Replacing the long-range repulsion in a 12-dot piece of the triangular lattice by a short-range lower bound

The dots, with one orbital each, lie on a triangular grid:

 1   2   3
   4   5   6   7
     8       9  10  11
                  12

The 19 nearest-neighbour bonds are 1–2–3, 4–5–6–7, 9–10–11–12, 1–4, 2–4, 2–5, 3–5, 3–6, 4–8, 5–8, 6–9, 7–9, 7–10 and 10–12. The Hamiltonian is H = −t Σ hᵢⱼ + U Σ nᵢ↑nᵢ↓ + Σ Vᵢⱼnᵢnⱼ, where hᵢⱼ = Σσ (c†ᵢσ cⱼσ + h.c.) hops along a bond. Here t = 1 and U = 12, so energies are in units of t. The last sum has each pair of dots once. At r spacings apart, Vᵢⱼ is 4/r rounded to 0.01.

E₀ is the lowest energy of this finite extended Hubbard model with four electrons. How much of the repulsion can a short-range model keep, while staying below it as an operator?

Bounds are rounded outwards (lower ones down, upper ones up), and the uniform repulsion W is rounded down. Errors come from the printed numbers.

Up to one-body terms the repulsion is ½Σᵢⱼ Vᵢⱼnᵢnⱼ, with Vᵢᵢ = U. Some of its rows are:
dot 1: 12.00, 4.00, 2.00, 4.00, 2.31, 1.51, 1.11, 2.00, 1.15, 0.92, 0.76, 0.77
dot 2: 4.00, 12.00, 4.00, 4.00, 4.00, 2.31, 1.51, 2.31, 1.51, 1.15, 0.92, 0.92
dot 3: 2.00, 4.00, 12.00, 2.31, 4.00, 4.00, 2.31, 2.00, 2.00, 1.51, 1.15, 1.11
dot 4: 4.00, 4.00, 2.31, 12.00, 4.00, 2.00, 1.33, 4.00, 1.51, 1.11, 0.87, 0.92
dot 5: 2.31, 4.00, 4.00, 4.00, 12.00, 4.00, 2.00, 4.00, 2.31, 1.51, 1.11, 1.15
dot 6: 1.51, 2.31, 4.00, 2.00, 4.00, 12.00, 4.00, 2.31, 4.00, 2.31, 1.51, 1.51

Put xᵢ = nᵢ − ρᵢ, with ρ = (0.43, 0.36, 0.22, 0.38, 0.32, 0.18, 0.35, 0.25, 0.31, 0.31, 0.45, 0.44) rounded from the density of H's numerical ground state, so that Σxᵢ = 0; all eigenvalues below are on such neutral vectors. If V − W is positive semidefinite on them, dropping ½x·(V − W)x can only lower the energy. This is Onsager's argument, and it leaves the repulsion W and a one-body potential. The simpler model's ground state, tried in the full H, also gives an upper bound. A uniform on-site W can be as large as V's least eigenvalue, 6.408, whose charge pattern is (0.15, −0.34, 0.21, −0.04, 0.42, −0.57, 0.27, −0.15, 0.28, −0.35, 0.07, 0.07). With W = 6.4, the dropped term's mean in H's numerical ground state is spread over V's eigenvectors as follows.

eigenvalue v | ⟨x²⟩ along it | ½(v − 6.4)⟨x²⟩
6.408 | 0.2733 | 0.001
7.006 | 0.3281 | 0.099
7.019 | 0.3059 | 0.095
7.466 | 0.2718 | 0.145
7.700 | 0.3766 | 0.245
8.007 | 0.2666 | 0.214
8.281 | 0.3589 | 0.338
10.475 | 0.1777 | 0.362
11.036 | 0.1920 | 0.445
13.645 | 0.1134 | 0.411
19.861 | 0.0271 | 0.182

A small semidefinite program then chooses, for each of three ranges, a W that is positive semidefinite on neutral vectors and makes that mean nearly least, and V − W ⪰ 0 is checked exactly after rounding. The longest-ranged W is not shown. The table has each entry where some W isn't 0.

dot or pair | V | W on-site | W up to one bond
1 | 12.00 | 8.23 | 9.90
2 | 12.00 | 6.13 | 9.26
3 | 12.00 | 7.73 | 9.24
4 | 12.00 | 6.45 | 9.35
5 | 12.00 | 6.23 | 8.75
6 | 12.00 | 4.90 | 7.90
7 | 12.00 | 7.51 | 7.80
8 | 12.00 | 7.80 | 9.59
9 | 12.00 | 7.17 | 7.89
10 | 12.00 | 6.43 | 9.69
11 | 12.00 | 7.77 | 10.55
12 | 12.00 | 7.76 | 10.40
1–2 | 4.00 | 0 | 1.74
1–4 | 4.00 | 0 | 1.67
2–3 | 4.00 | 0 | 1.51
2–4 | 4.00 | 0 | 1.43
2–5 | 4.00 | 0 | 1.22
3–5 | 4.00 | 0 | 1.34
3–6 | 4.00 | 0 | 1.39
4–5 | 4.00 | 0 | 1.26
4–8 | 4.00 | 0 | 1.65
5–6 | 4.00 | 0 | 1.01
5–8 | 4.00 | 0 | 1.31
6–7 | 4.00 | 0 | 0.73
6–9 | 4.00 | 0 | 0.55
7–9 | 4.00 | 0 | 0.47
7–10 | 4.00 | 0 | 1.08
9–10 | 4.00 | 0 | 1.14
10–11 | 4.00 | 0 | 2.28
10–12 | 4.00 | 0 | 2.27
11–12 | 4.00 | 0 | 2.72

Each interacting model's energy is certified by Cholesky factorization in every spin sector, in about 2.5 s. The best determinant found, which breaks spin symmetry with |n↑ − n↓| up to 0.56, gives 1.662, which is 0.839 above the last row's upper bound. Errors are measured from that bound, as shares of this correlation energy.

W | largest eigenvalue of V − W | dropped term's mean in H's state | Σ⟨nᵢ↑nᵢ↓⟩ in the simpler model | E₀ ≥ | E₀ ≤ | lower bound's error
none (Hartree) | 19.86 | 11.149 | 0.36 | −11.910 | 4.684 | 1518%
uniform on-site | 13.46 | 2.537 | 0.08 | −1.959 | 1.164 | 332%
on-site | 12.81 | 1.663 | 0.08 | −1.110 | 1.212 | 230%
up to one bond | 6.24 | 0.470 | 0.05 | 0.326 | 0.854 | 59%
up to two bonds | 0.87 | 0.155 | 0.05 | 0.665 | 0.826 | 19%
all of V | 0.00 | 0.000 | 0.05 | 0.822 | 0.823 | –

Cutting V off in the fluctuations x, while keeping the one-body potential, isn't safe. Taking U alone or U and the bonds' Vᵢⱼ as W leaves least eigenvalues of −5.59 and −6.07 in V − W, and gives energies of about 5.564 and 1.008, both above E₀.